Sharing out the kinetic energy in H₈⁷⁺ as a square prism

Nuclei 1–4 (charge 1) are at height z = 1, 1.75 from the z axis, at azimuths 0°, 90°, 180° and 270°; nuclei 5–8 (charge 1) are at height z = −1, 1.75 from the z axis, at azimuths 0°, 90°, 180° and 270°. They are held fixed. An electron in ℝ³, at distances r₁, …, r₈ from them, has H = −½Δ − 1/r₁ − … − 1/r₈ in atomic units. How well do fragments of fewer than 8 nuclei bound its ground energy E from below?

Bounds are rounded outwards (lower ones down, upper ones up). Gaps, and the percentages of them closed, come from the printed bounds.

The point group D₄h makes all 8 sites equivalent. The distances are
site | to 1 | to 2 | to 3 | to 4 | to 5 | to 6 | to 7 | to 8
1 | 0 | 2.47 | 3.5 | 2.47 | 2 | 3.18 | 4.03 | 3.18

If H is an average of Hamiltonians with charges on fewer sites, E is at least the average of their ground energies, since H's ground state is a trial state for each of these fragments. If each fragment's weight is shared among its images under D₄h, it's enough to match the total charge 8 on {1–8}. Single atoms do best with charge 8 each, which gives E ≥ −32. For more sites, a search with linear programs picks weights, and charges in steps of 0.5. Beyond pairs it skips some sets of sites, favouring the most spread out. Pairs are certified in spheroidal coordinates, larger fragments by Birman–Schwinger.

With nearest-neighbour pairs:
−½Δ − 4/r₁ − 4/r₅ (sites 2 apart) ≥ −10.05, weight 1
Its images average to H, so E ≥ −10.05.

With all pairs:
−½Δ − 4/r₁ − 4/r₇ (sites 4.03 apart) ≥ −9.00, weight 1
Its images average to H, so E ≥ −9.00.

With triples:
−½Δ − 2.5/r₁ − 2.5/r₃ − 2.5/r₆ (sites 3.5, 3.18, 3.18 apart) ≥ −4.75, weight 2/3
−½Δ − 3/r₁ − 3/r₃ − 3/r₆ ≥ −6.47, weight 1/3
The charges add up: (2/3)(7.5) + (1/3)(9) = 8 on {1–8}. So E ≥ −(2/3)(4.75) − (1/3)(6.47) ≥ −5.33.

With quadruples:
−½Δ − 2/r₁ − 2/r₃ − 2/r₆ − 2/r₈ (sites 3.5, 3.18, 3.18, 3.18, 3.18, 3.5 apart) ≥ −3.98, weight 1
Its images average to H, so E ≥ −3.98.

With quintuples:
−½Δ − 1.5/r₁ − 1/r₂ − 1.5/r₃ − 1.5/r₆ − 1.5/r₈ (sites 2 or more apart) ≥ −3.25, weight 3/5
−½Δ − 2/r₁ − 1.5/r₂ − 2/r₃ − 2/r₆ − 2/r₈ ≥ −4.81, weight 2/5
The charges add up: (3/5)(7) + (2/5)(9.5) = 8 on {1–8}. So E ≥ −(3/5)(3.25) − (2/5)(4.81) ≥ −3.88.

With sextuples:
−½Δ − 1/r₁ − 1/r₂ − 1/r₃ − 1/r₅ − 1/r₇ − 1/r₈ (sites 2 or more apart) ≥ −2.59, weight 1/3
−½Δ − 1.5/r₁ − 1.5/r₂ − 1.5/r₃ − 1.5/r₅ − 1.5/r₇ − 1.5/r₈ ≥ −4.18, weight 2/3
The charges add up: (1/3)(6) + (2/3)(9) = 8 on {1–8}. So E ≥ −(1/3)(2.59) − (2/3)(4.18) ≥ −3.65.

All 8 nuclei together, with 18 Sturmian shells each, give −3.4910 ≤ E ≤ −3.4892 in 2.9 s. Gaps are measured from −3.4892.
fragments | site sets tried | lower | gap/(−E) | previous gap closed | added time
atoms | 1 | −32 | 817% | – | –
nearest-neighbour pairs | 1 | −10.05 | 188% | 77% | 80 ms
all pairs | 5 | −9.00 | 158% | 16% | 0.3 s
triples | 4 | −5.33 | 53% | 67% | 14 s
quadruples | 4 | −3.98 | 14% | 73% | 7.3 s
quintuples | 4 | −3.88 | 11% | 20% | 10 s
sextuples | 4 | −3.65 | 4.6% | 59% | 12 s

By weight, the chosen pairs are 4.03 apart, against 2.98 over all 28 pairs. Searching again without one pair and its equivalents takes −9.00 to −9.15 for {1,7}. The pair bound lets each fragment choose its own state, with these uncertified moments:
state | ⟨−½Δ⟩ | ⟨1/r⟩ at 1–8
{1,7}, charges 4, 4 | 8.00 | 2.12
all 8 | 0.46 | 0.494
On average they pay 8.00 of kinetic energy for 17.0 of attraction, where the real state pays 0.46 for 3.9.

The nuclei repel by at least 9.881, so the −10.05 from nearest-neighbour pairs, unlike the atoms' bound, puts this geometry above −0.5, the energy of hydrogen and 7 distant bare nuclei.